A one-dimensional cluster A₂BC with contact forces

The real line holds two bosons A of mass 1, one particle B of mass 2 and one particle C of mass 1. H = Σpᵢ²/2mᵢ + Σgᵢⱼδ(xᵢ − xⱼ) over six pairs (ħ = 1), where g(AA) = −4, g(AB) = −1, g(AC) = −2 and g(BC) = −2. Is A₂BC stable, and where is the bottom E of its spectrum?

Decimal bounds, including those on the margin of stability, are rounded outwards (lower ones down, upper ones up). Percentages come from the printed bounds.

A pair of reduced mass μ has the cusp exp(−κ|x|), with κ = −μg: κ(AA) = 4 × 1/2 = 2, κ(AB) = 1 × 2/3 = 2/3, κ(AC) = 2 × 1/2 = 1 and κ(BC) = 2 × 2/3 = 4/3. So A₂ is bound at −½ × 2 × 4 = −4, AB is bound at −½ × 2/3 × 1 = −1/3, AC is bound at −½ × 1 × 2 = −1 and BC is bound at −½ × 4/3 × 2 = −4/3.

Hall–Post: the internal kinetic energy is the sum of the pairs' relative ones with weights (mᵢ + mⱼ)/5, and each weight divides that pair's energy. That gives E ≥ −4/(2/5) − 2 × (1/3)/(3/5) − 2 × 1/(2/5) − (4/3)/(3/5) = −55/3 ≥ −18.3334.

Barta: E is at least the least Hψ/ψ of any positive ψ. The product ψ of the six cusps cancels every δ, and decays in each gap at the rate a = Σκ of the pairs spanning it. With vᵢ = −∂ᵢ ln ψ/mᵢ, the six orderings up to reflection have
ordering | a | v | Hψ/ψ = −Σ½mv² | probability
AABC | 11/3, 10/3, 10/3 | −11/3, 1/3, 0, 10/3 | −121/18 − 1/18 − 50/9 = −37/3 | 11/58
AACB | 11/3, 10/3, 8/3 | −11/3, 1/3, 2/3, 4/3 | −121/18 − 1/18 − 2/9 − 16/9 = −79/9 | 55/232
ABAC | 11/3, 5, 10/3 | −11/3, −2/3, 5/3, 10/3 | −121/18 − 4/9 − 25/18 − 50/9 = −127/9 | 11/87
ABCA | 11/3, 5, 11/3 | −11/3, −2/3, 4/3, 11/3 | −121/18 − 4/9 − 8/9 − 121/18 = −133/9 | 10/87
ACAB | 11/3, 5, 8/3 | −11/3, −4/3, 7/3, 4/3 | −121/18 − 8/9 − 49/18 − 16/9 = −109/9 | 55/348
BAAC | 8/3, 5, 10/3 | −4/3, −7/3, 5/3, 10/3 | −16/9 − 49/18 − 25/18 − 50/9 = −103/9 | 121/696
The least value, in ABCA, proves E ≥ −133/9 ≥ −14.7778. The probabilities go as 1/Πa, and averaging gives E ≤ −6163/522 ≤ −11.8065.

The v need not be a gradient. Squaring ∂ᵢ + mᵢvᵢ proves E ≥ −max Σ½mv² whenever the separation speeds of two neighbours, before and after their exchange, add up to at least −2g: 8 for AA, 2 for AB, 4 for AC and 4 for BC. The optimum rounds to this, with v reversed and negated in mirror images.
ordering | v | Σ½mv²
AABC | −3.76, 0.24, 0.21, 3.11 | 11.97775
AACB | −4.14, −0.14, 0.69, 1.79 | 12.02175
ABAC | −3.29, −0.66, 1.37, 3.23 | 12.00255
ABCA | −3.13, −0.75, 1.25, 3.39 | 11.98825
ACAB | −3.73, −1.25, 1.92, 1.54 | 11.9525
BAAC | −1.53, −2.16, 1.84, 3.36 | 12.0113
In AABC, for instance, AA has 2 × 4 = 8, AB has −0.03 + 2.03 = 2 with ABAC and BC has 2.9 + 1.1 = 4 with AACB. Hence E ≥ −12.02175.

For an upper bound, let the rate in a gap depend freely on the two groups that it separates: a = 3.7 for A–ABC, 3.1 for B–A₂C, 3.3 for C–A₂B, 3.7 for A₂–BC and 5 for AB–AC.
ordering | probability | v | Σ½mv² | contacts Σga
AABC | 0.1947 | −3.7, 0, 0.2, 3.3 | 12.33 | −14.8 − 3.7 − 6.6 = −25.1
AACB | 0.2073 | −3.7, 0, 0.6, 1.55 | 9.428 | −14.8 − 7.4 − 6.2 = −28.4
ABAC | 0.1441 | −3.7, −0.65, 1.7, 3.3 | 14.16 | −3.7 − 5 − 6.6 = −15.3
ABCA | 0.1285 | −3.7, −0.65, 1.3, 3.7 | 14.96 | −3.7 − 10 − 7.4 = −21.1
ACAB | 0.1534 | −3.7, −1.3, 1.9, 1.55 | 11.90 | −7.4 − 10 − 3.1 = −20.5
BAAC | 0.1720 | −1.55, −1.9, 1.7, 3.3 | 11.10 | −3.1 − 20 − 6.6 = −29.7
The unrounded entries give E ≤ −11.8923, and sums of 3, 8 and 24 such functions, with identical particles told apart and then symmetrized, give −11.9092, −11.9323 and −11.9393 (1.0 s).

Against E ≤ −11.9393, relative gaps are 54% for Hall–Post, 24% for Barta and 0.45% for the unrounded v, whose bound is −11.9927 (30 ms). Uncertified, the optimum's multipliers (and the trial state) give probability 0.203 (0.196) to AABC, 0.176 (0.194) to AACB and 0.168 (0.172) to BAAC, the trial state's three likeliest orderings, while ⟨δ⟩ is 2.36 (2.35) for AA, 1.69 (1.70) for AB, 1.82 (1.80) for AC and 1.95 (1.92) for BC.

The same bound on the fragments gives thresholds of at least −7.5327 for B + A₂C, at least −5.4036 for C + A₂B, −16/3 for A₂ + BC, at least −3.4579 for A + ABC and −4/3 for AB + AC. So A₂BC is stable, by at least 4.4066, or about 37% of |E|.